Bosons with pair hopping on the chain at filling 1

Each site of the infinite chain holds any number of bosons, n = b†b. A site has 2 neighbours.
H = −Σ_⟨ij⟩ K_ij + Σ u_i, with K_ij = b_i†b_j + (1/8)b_i†²b_j² + h.c. and u = n(n − 1).
Bound e, the lowest energy per site at mean density ⟨n⟩ = 1.

Bounds and percentage ranges are rounded outwards (lower ends down, upper ends up). Gaps and other percentages come from the printed numbers.

Anderson's bound writes H as a sum of overlapping cluster Hamiltonians h, each at least its lowest level. A chemical potential handles the density: replacing u by v = u + n shifts e by 1. Each h conserves N = Σ n, so small N can be diagonalized (levels at or near the minimum are rounded down, to certified floors). For the tail of large N, h is bounded by a sum of one-site floors, since K_ij ≤ κ_i + κ_j with κ = (7/8)n + (1/8)n².
A bond has h = −K₁₂ + ½(v₁ + v₂). On |1, 1⟩, |2, 0⟩ (symmetrized) it is [1, −2; −2, 7/4]. For N = 0…3 the lowest levels are 0, −0.5, −0.6599, −0.447. For whole n the floor is 0.375n² − 0.875n ≥ 0.3n − 0.85 on each end, so h ≥ 0.3N − 1.7, which is at least −0.5 from N = 4 on. So e ≥ −1 − 0.6599 ≥ −1.660.

For the star of bonds around a site, let h be 0.62u + 0.38n at the centre, plus the mean of 0.38u + 0.69n − K over its 2 neighbours. For N = 0…5 the lowest levels are 0, −0.345, −0.491, −0.4925, −0.356, −0.085. For whole n the floor is 0.495n² − 1.115n ≥ 0.3n − 0.92 on the centre and 0.1275n² − 0.2825n ≥ 0.3n − 0.655 on each of 2 tips, so h ≥ 0.3N − 2.23, which is at least −0.43 from N = 6 on. The stars add up to H with u replaced by u + 1.07n, so e ≥ −1.07 − 0.4925 ≥ −1.563.

Trial states bound e from above. The best Gutzwiller product of one-site states that was found has probabilities P(0), P(1), … ≈ 0.287, 0.472, 0.199, 0.038, 0.004, <0.001, … with |⟨b⟩| = 0.98. From its unrounded amplitudes, on-site energy 0.679 and hopping −2.067 give e ≤ −1.388. Products of clusters of 2 sites, holding 1/2 of the bonds, give −1.408. Matrix-product states of bond dimension 2, 4, 8 and 12 give −1.451, −1.461, −1.463 and −1.463.

In the table, a cluster's bonds first have equal weights within a class, each with its share of its ends. Then each u, n and bond gets its own weight. The chemical potential is optimized for every entry. Sectors up to the listed N are certified one by one, on symmetric states, which hold the lowest level by Perron–Frobenius. An asterisk means that the tail's floor is reached, so a higher N could do better. Gaps from the reweighted bounds to −1.463 are relative to T = 2.05, the size of the hopping energy in the matrix-product state.
clusters | sites | N ≤ | states in the largest sector | e ≥ (equal) | e ≥ (reweighted) | gap | seconds
bonds | 2 | 24 | 13 | −1.660 | −1.660 | 9.6% | 0.06
stars | 3 | 7 | 20 | −1.566 | −1.563 | 4.9% | 0.07
4 consecutive sites | 4 | 8 | 85 | −1.530 | −1.522 | 2.9% | 0.1
5 consecutive sites | 5 | 12 | 924 | −1.512 | −1.502 | 1.9% | 0.7
6 consecutive sites | 6 | 15 | 7752 | −1.501 | −1.491 | 1.4% | 2
7 consecutive sites | 7 | 21 | 148148 | −1.495 | −1.484 | 1.0% | 92
8 consecutive sites | 8 | 15 | 85272 | −1.502* | −1.496* | 1.6% | 22

Once averaged over the lattice's symmetries, a state has the same ⟨n⟩, ⟨u⟩ and ⟨K⟩ throughout each class, and reweighting exploits that. The optimum of the equally weighted 7 consecutive sites has these uncertified averages:
part | averages | its best share of the class's u or K
α: 2 sites of degree 1 | ⟨n⟩ = 1.00, ⟨u⟩ = 0.516 | 0.03
β: 2 sites of degree 2 | ⟨n⟩ = 1.01, ⟨u⟩ = 0.575 | 0.22
γ: 2 sites of degree 2 | ⟨n⟩ = 0.99, ⟨u⟩ = 0.569 | 0.46
δ: 1 site of degree 2 | ⟨n⟩ = 0.99, ⟨u⟩ = 0.565 | 0.29
2 bonds α–β | ⟨K⟩ = 2.09 | 0.11
2 bonds β–γ | ⟨K⟩ = 2.05 | 0.35
2 bonds γ–δ | ⟨K⟩ = 2.03 | 0.54
After reweighting, ⟨u⟩ = 0.574 on sites and ⟨K⟩ = 2.06 on bonds. Leaving the weights of n, of u or of the bonds unoptimized gives −1.486, −1.494 or −1.493. With all weights free, also making equivalent sites agree on every P(n) up to n = 4 adds nothing visible. At the reweighted optimum (−1.484) the 7-site cluster has N = 7, and P(n) ≈ 0.258, 0.513, 0.202, 0.026, 0.001, <0.001, … on a site of degree 2, against 0.261, 0.508, 0.202, 0.027, 0.002, <0.001, … in the matrix-product state. Thus −1.484 ≤ e ≤ −1.463, and the Gutzwiller bound is too high by 3.6% to 4.7% of T.

With the hopping scaled by s, using reweighted 6 consecutive sites:
s | e ≥ | Gutzwiller e ≤ | its largest |⟨b⟩|
1/4 | −0.131 | −0.044 | 0.69
1/2 | −0.509 | −0.412 | 0.92
3/4 | −0.985 | −0.882 | 0.96
5/4 | −2.012 | −1.912 | 0.99
As e is concave in s, the true hopping energy at s = 1 is at least (−2.012 + 1.463)/0.25 = −2.196 and at most (−1.463 + 0.985)/0.25 = −1.912.